A lower bound worked in full for the nitrosomethyl cation (H₂CNO⁺), (4e, 4o)

The model geometry is planar C2v, with these bond lengths in Å: C–N 1.24; N–O 1.13; each C–H 1.10. Angles: C–N–O 180°, H1–C–N 118°. H is the Coulomb Hamiltonian of 4 electrons in the 4 natural orbitals of a ¹A₁ CASSCF/cc-pVDZ solution, with 9 inner orbitals (6 a₁, 2 b₁, 1 b₂) kept full.

Orbitals (C2v labels; main atomic weights):
1 (a₁): σ(N–O); O 2p 56%, N 2p 29%
2 (b₂): in-plane π(N–O); O 2p 54%, N 2p 43%
3 (b₂): in-plane π*(N–O); N 2p 51%, O 2p 44%
4 (a₁): σ*(N–O); O 2p 32%, N 2s 26%, N 2p 22%

With E_pq = Σ_σ a†_pσ a_qσ, and leaving out the constant energy of the nuclei and inner orbitals, H = Σ h_pq E_pq + ½ Σ (pq|rs)(E_pq E_rs − δ_qr E_ps). The integrals below, rounded to whole millihartrees (mEh), define this finite model, whose lower bounds say nothing about the continuum. Those not related to them by permutation symmetry are zero.
h₁₁ = −3521, h₂₂ = −2818, h₃₃ = −2430, h₄₄ = −2176, h₁₄ = −94, h₂₃ = 154
(11|11) = 845, (22|22) = 610, (33|33) = 669, (44|44) = 888, (11|22) = 649, (11|33) = 657, (11|44) = 838, (22|33) = 625, (22|44) = 673, (33|44) = 703
(12|12) = 52, (13|13) = 26, (14|14) = 214, (23|23) = 210, (24|24) = 41, (34|34) = 57
(11|14) = 30, (11|23) = −44, (12|13) = 9, (12|24) = −7, (12|34) = −48, (13|24) = −28, (13|34) = −12, (14|22) = 30, (14|23) = −170, (14|33) = 22, (14|44) = 51, (22|23) = −53, (23|33) = −40, (23|44) = −54, (24|34) = 6

Enclose its lowest singlet energy E by a trial state and a certificate short enough to check.

Energy bounds are rounded outwards (lower ones down, upper ones up), and floors on eigenvalues and the certificate's constant are rounded down. Gaps come from the printed energies.

The determinant Φ with occupations |2200⟩ has E₀ = 2h₁₁ + 2h₂₂ + (11|11) + (22|22) + 4(11|22) − 2(12|12) = −8731. These orthogonal functions have its spin:
E₃₂²Φ/2, with coupling to Φ (23|23) = 210, lies −2h₂₂ + 2h₃₃ − (22|22) + (33|33) − 4(11|22) + 4(11|33) + 2(12|12) − 2(13|13) = 919 above it
E₃₂E₄₁Φ, with squared norm 4 and coupling to Φ −2(13|24) + 4(14|23) = −624
E₄₁²Φ/2, with coupling to Φ (14|14) = 214
E₃₁²E₄₂²Φ/4, with coupling to Φ 0
On Φ and these, H − E₀ has the lower triangle [0; 210, 919; −624, −584, 9068; 214, 0, −584, 2851; 0, 214, −624, 210, 3774]. The coefficients 1, −0.18, 0.05, −0.06, 0.02 give E ≤ −8731 − 88.738/1.0464 ≤ −8815.80. Full CI, which is numerically exact, gives E ≤ −8819.378, so the correlation energy E₀ − E is 88.378 mEh.

On 4 electrons, H is a sum over pairs of K = (h + h′)/3 + v, where h and h′ act on the pair's two electrons and v is their repulsion. A singlet has on average 3 singlet and 3 triplet pairs. Each costs at least K's lowest eigenvalue for its spin (the D condition). The normalized pair 11 has 2×(−3521)/3 + 845 = −1502.3, and 12 has (−3521 − 2818)/3 + 649 ± 52. Here are K's blocks, as rounded lower triangles, each with a floor on its eigenvalues that was proved by exact elimination.
Singlet 11, 14, 22, 23, 33, 44: [−1502.3; −1.9, −847.0; 52.0, −9.9, −1268.7; 12.7, −76.0, −2.4, −914.3; 26.0, −17.0, 210.0, 16.0, −951.0; 214.0, 27.8, 41.0, 8.5, 57.0, −562.7] ≥ −1556.0
Singlet 12, 13, 24, 34: [−1412.0; 16.3, −1300.7; −8.3, −218.0, −950.7; −198.0, −21.3, 3.3, −775.3] ≥ −1469.3
Triplet 12, 13, 24, 34: [−1516.0; −1.7, −1352.7; −5.7, 122.0, −1032.7; 142.0, −2.7, −8.7, −889.3] ≥ −1546.8
Triplet 14, 23: [−1275.0; −20.0, −1334.3] ≥ −1340.5
So E ≥ −3×1556.0 − 3×1546.8 = −9308.4, a gap of 553% of the correlation energy.

Holes give the Q condition. The full shell has the Fock elements F₁₁ = −3521 + 845 + 2×649 − 52 + 2×657 − 26 + 2×838 − 214 = 1320, F₂₂ = −2818 + 610 + 2×649 − 52 + 2×625 − 210 + 2×673 − 41 = 1383, F₃₃ = −2430 + 669 + 2×657 − 26 + 2×625 − 210 + 2×703 − 57 = 1916, F₄₄ = −2176 + 888 + 2×838 − 214 + 2×673 − 41 + 2×703 − 57 = 2828, F₁₄ = 110 and F₂₃ = −150, and the energy tr(h + F) = −3498. Its 4 holes have −F for h and the same repulsion, and form 3 singlet and 3 triplet pairs.
Singlet 11, 14, 22, 23, 33, 44: [−35.0; −9.4, −330.7; 52.0, −9.9, −312.0; 12.7, −76.0, −4.2, −264.7; 26.0, −17.0, 210.0, 14.1, −608.3; 214.0, 20.3, 41.0, 8.5, 57.0, −997.3] ≥ −1049.5
Singlet 12, 13, 24, 34: [−200.0; 15.0, −395.7; −13.7, −218.0, −689.7; −198.0, −26.7, 2.0, −821.3] ≥ −881.5
Triplet 12, 13, 24, 34: [−304.0; −3.0, −447.7; −0.3, 122.0, −771.7; 142.0, 2.7, −10.0, −935.3] ≥ −966.5
Triplet 14, 23: [−758.7; −20.0, −684.7] ≥ −763.8
So E ≥ −3498 − 3×1049.5 − 3×966.5 = −9546.0, a gap of 822%.

Subtracting squares first does better. Let γ_pq = ⟨E_pq⟩ and Γ_pq,rs = Σ_στ ⟨a†_pσ a†_qτ a_sτ a_rσ⟩ = Γ_qp,sr = Γ_rs,pq in a real state, so that ⟨H⟩ = Σ h_pq γ_pq + ½ Σ (pr|qs) Γ_pq,rs. ‖B‖² is ⟨B†B⟩ summed over any spin components, P†_pq = a†_p↑a†_q↓ + a†_q↑a†_p↓ (one term if p = q), and σ_pq = a†_p σ a_q with Pauli's matrices.
s₁ = ‖E₁₄ − 0.48E₂₃ − 0.21E₃₂ + 0.13E₄₁‖² = 0.0169γ₁₁ + 0.0441γ₂₂ + 0.2304γ₃₃ + γ₄₄ + 1.0169Γ₁₄,₄₁ + 0.2745Γ₂₃,₃₂ + 0.26Γ₁₁,₄₄ − 0.5448Γ₁₂,₄₃ − 1.0146Γ₁₃,₄₂ + 0.2016Γ₂₂,₃₃
s₂ = ‖E₁₂ − 0.55E₄₃ + 0.05E₁₃‖² = γ₂₂ + 0.305γ₃₃ + 0.1γ₂₃ + Γ₁₂,₂₁ + 0.0025Γ₁₃,₃₁ + 0.3025Γ₃₄,₄₃ + 0.1Γ₁₂,₃₁ − 1.1Γ₁₃,₂₄ − 0.055Γ₁₃,₃₄
s₃ = ‖σ₁₂ − 0.35σ₄₃ − 0.14σ₁₃‖² = 3γ₂₂ + 0.4263γ₃₃ − 0.84γ₂₃ − 2Γ₁₂,₁₂ − Γ₁₂,₂₁ − 0.0392Γ₁₃,₁₃ − 0.0196Γ₁₃,₃₁ − 0.245Γ₃₄,₃₄ − 0.1225Γ₃₄,₄₃ + 0.56Γ₁₂,₁₃ + 0.28Γ₁₂,₃₁ + 0.7Γ₁₃,₂₄ − 0.098Γ₁₃,₃₄ + 1.4Γ₁₃,₄₂ − 0.196Γ₁₃,₄₃
s₄ = ‖P†₁₁ + 0.82P†₂₂ + 0.18P†₃₃ + 0.13P†₄₄‖² = 1.7217 − γ₁₁ − 0.6724γ₂₂ − 0.0324γ₃₃ − 0.0169γ₄₄ + 0.5Γ₁₁,₁₁ + 0.3362Γ₂₂,₂₂ + 0.0162Γ₃₃,₃₃ + 0.00845Γ₄₄,₄₄ + 0.82Γ₁₁,₂₂ + 0.18Γ₁₁,₃₃ + 0.13Γ₁₁,₄₄ + 0.1476Γ₂₂,₃₃ + 0.1066Γ₂₂,₄₄ + 0.0234Γ₃₃,₄₄
s₅ = ‖E₁₃ − 0.06E₁₂ − 0.01E₄₃‖² = 0.0036γ₂₂ + 1.0001γ₃₃ − 0.12γ₂₃ + 0.0036Γ₁₂,₂₁ + Γ₁₃,₃₁ + 0.0001Γ₃₄,₄₃ − 0.12Γ₁₂,₃₁ + 0.0012Γ₁₃,₂₄ − 0.02Γ₁₃,₃₄
s₆ = ‖σ₁₄ − 0.23σ₂₃ − 0.08σ₄₁ + 0.07σ₃₂‖² = 0.0192γ₁₁ + 0.0147γ₂₂ + 0.1587γ₃₃ + 3γ₄₄ − 2.0128Γ₁₄,₁₄ − 1.0064Γ₁₄,₄₁ − 0.1156Γ₂₃,₂₃ − 0.0578Γ₂₃,₃₂ + 0.48Γ₁₁,₄₄ − 0.3536Γ₁₂,₃₄ − 0.1768Γ₁₂,₄₃ + 0.9424Γ₁₃,₂₄ + 0.4712Γ₁₃,₄₂ + 0.0966Γ₂₂,₃₃
s₇ = ‖E₂₄ − 0.09E₂₁‖² = 0.0081γ₁₁ + γ₄₄ − 0.18γ₁₄ + 0.0081Γ₁₂,₂₁ + Γ₂₄,₄₂ − 0.18Γ₁₂,₂₄
s₈ = ‖E₂₃ + 0.52E₁₄ + 0.11E₃₂ − 0.08E₄₁‖² = 0.0064γ₁₁ + 0.0121γ₂₂ + γ₃₃ + 0.2704γ₄₄ + 0.2768Γ₁₄,₄₁ + 1.0121Γ₂₃,₃₂ − 0.0832Γ₁₁,₄₄ − 0.0456Γ₁₂,₄₃ + 1.0224Γ₁₃,₄₂ + 0.22Γ₂₂,₃₃
s₉ = ‖P†₂₂ − 0.84P†₁₁ + 0.15P†₃₃‖² = 1.7281 − 0.7056γ₁₁ − γ₂₂ − 0.0225γ₃₃ + 0.3528Γ₁₁,₁₁ + 0.5Γ₂₂,₂₂ + 0.01125Γ₃₃,₃₃ − 0.84Γ₁₁,₂₂ − 0.126Γ₁₁,₃₃ + 0.15Γ₂₂,₃₃

In ⟨H⟩ − 533s₁ − 199.5s₂ − 43.8s₃ − 83s₄ − 131.1s₅ − 87s₆ − 96s₇ − 83s₈ − 24s₉, these coefficients change:
constant: −1.7217×83 − 1.7281×24 ≥ −184.38
γ₁₁: −3521 − 0.0169×533 + 83 − 0.0192×87 − 0.0081×96 − 0.0064×83 + 0.7056×24 ≈ −3433.05
γ₂₂: −2818 − 0.0441×533 − 199.5 − 3×43.8 + 0.6724×83 − 0.0036×131.1 − 0.0147×87 − 0.0121×83 + 24 ≈ −3095.35
γ₃₃: −2430 − 0.2304×533 − 0.305×199.5 − 0.4263×43.8 + 0.0324×83 − 1.0001×131.1 − 0.1587×87 − 83 + 0.0225×24 ≈ −2857.01
γ₄₄: −2176 − 533 + 0.0169×83 − 3×87 − 96 − 0.2704×83 ≈ −3087.04
γ₁₄: −188 + 0.18×96 = −170.72
γ₂₃: 308 − 0.1×199.5 + 0.84×43.8 + 0.12×131.1 ≈ 340.57
Γ₁₁,₁₁: 422.5 − 0.5×83 − 0.3528×24 ≈ 372.53
Γ₁₂,₁₂: 649 + 2×43.8 = 736.6
Γ₁₂,₂₁: 52 − 199.5 + 43.8 − 0.0036×131.1 − 0.0081×96 ≈ −104.95
Γ₁₃,₁₃: 657 + 0.0392×43.8 ≈ 658.72
Γ₁₃,₃₁: 26 − 0.0025×199.5 + 0.0196×43.8 − 131.1 ≈ −104.74
Γ₁₄,₁₄: 838 + 2.0128×87 ≈ 1013.11
Γ₁₄,₄₁: 214 − 1.0169×533 + 1.0064×87 − 0.2768×83 ≈ −263.43
Γ₂₂,₂₂: 305 − 0.3362×83 − 0.5×24 ≈ 265.1
Γ₂₃,₂₃: 625 + 0.1156×87 ≈ 635.06
Γ₂₃,₃₂: 210 − 0.2745×533 + 0.0578×87 − 1.0121×83 ≈ −15.28
Γ₂₄,₄₂: 41 − 96 = −55
Γ₃₃,₃₃: 334.5 − 0.0162×83 − 0.01125×24 ≈ 332.89
Γ₃₄,₃₄: 703 + 0.245×43.8 ≈ 713.73
Γ₃₄,₄₃: 57 − 0.3025×199.5 + 0.1225×43.8 − 0.0001×131.1 ≈ 2
Γ₄₄,₄₄: 444 − 0.00845×83 ≈ 443.3
Γ₁₁,₂₂: 52 − 0.82×83 + 0.84×24 = 4.1
Γ₁₁,₃₃: 26 − 0.18×83 + 0.126×24 ≈ 14.08
Γ₁₁,₄₄: 214 − 0.26×533 − 0.13×83 − 0.48×87 + 0.0832×83 ≈ 29.78
Γ₁₂,₁₃: −88 − 0.56×43.8 ≈ −112.53
Γ₁₂,₂₄: −14 + 0.18×96 = 3.28
Γ₁₂,₃₁: 18 − 0.1×199.5 − 0.28×43.8 + 0.12×131.1 ≈ 1.52
Γ₁₂,₃₄: −56 + 0.3536×87 ≈ −25.24
Γ₁₂,₄₃: −340 + 0.5448×533 + 0.1768×87 + 0.0456×83 ≈ −30.46
Γ₁₃,₂₄: −96 + 1.1×199.5 − 0.7×43.8 − 0.0012×131.1 − 0.9424×87 ≈ 10.64
Γ₁₃,₃₄: −24 + 0.055×199.5 + 0.098×43.8 + 0.02×131.1 ≈ −6.11
Γ₁₃,₄₂: −340 + 1.0146×533 − 1.4×43.8 − 0.4712×87 − 1.0224×83 ≈ 13.61
Γ₁₃,₄₃: 44 + 0.196×43.8 ≈ 52.58
Γ₂₂,₃₃: 210 − 0.2016×533 − 0.1476×83 − 0.0966×87 − 0.22×83 − 0.15×24 ≈ 60.03
Γ₂₂,₄₄: 41 − 0.1066×83 ≈ 32.15
Γ₃₃,₄₄: 57 − 0.0234×83 ≈ 55.06
Sharing each, unrounded, among its equal moments gives new integrals, and a new K.
Singlet 11, 14, 22, 23, 33, 44: [−1543.64; 2.19, −1423.68; 4.10, −9.90, −1533.38; 12.73, −76.00, 5.32, −1364.35; 14.08, −16.97, 60.03, 23.71, −1238.90; 29.78, 31.89, 32.15, 8.49, 55.06, −1171.43] ≥ −1547.46
Singlet 12, 13, 24, 34: [−1544.48; 1.26, −1542.71; 3.19, 12.13, −1442.80; −27.85, −5.22, 8.76, −1265.62] ≥ −1547.42
Triplet 12, 13, 24, 34: [−1334.59; −0.26, −1333.23; 0.09, −1.48, −1332.80; 2.61, −0.90, −3.24, −1269.62] ≥ −1334.73
Triplet 14, 23: [−896.83; −20.00, −1333.78] ≥ −1334.70
So E ≥ −184.38 − 3×1547.46 − 3×1334.73 = −8830.95, a gap of 13%, and with the short trial state −8830.95 ≤ E ≤ −8815.80.

What each square buys, with the weights optimized afresh each time:
square | E ≥ with those up to it | E ≥ with all but it
s₁ | −9167 | −9079
s₂ | −9022 | −9152
s₃ | −8931.7 | −8930.0
s₄ | −8885.7 | −8920.9
s₅ | −8843.1 | −8882.3
s₆ | −8838.7 | −8843.1
s₇ | −8836.5 | −8838.0
s₈ | −8831.6 | −8836.5
s₉ | −8830.4 | −8831.6

A semidefinite program over all squares of aa, a†a† and a†a (DQG) certifies −8821.39 (a gap of 2.3%, in 0.08 s). Adding T1 and T2′, the sums of two squares of cubic operators whose three-electron terms cancel, gives −8819.415 (a gap of 0.042%, in 0.2 s).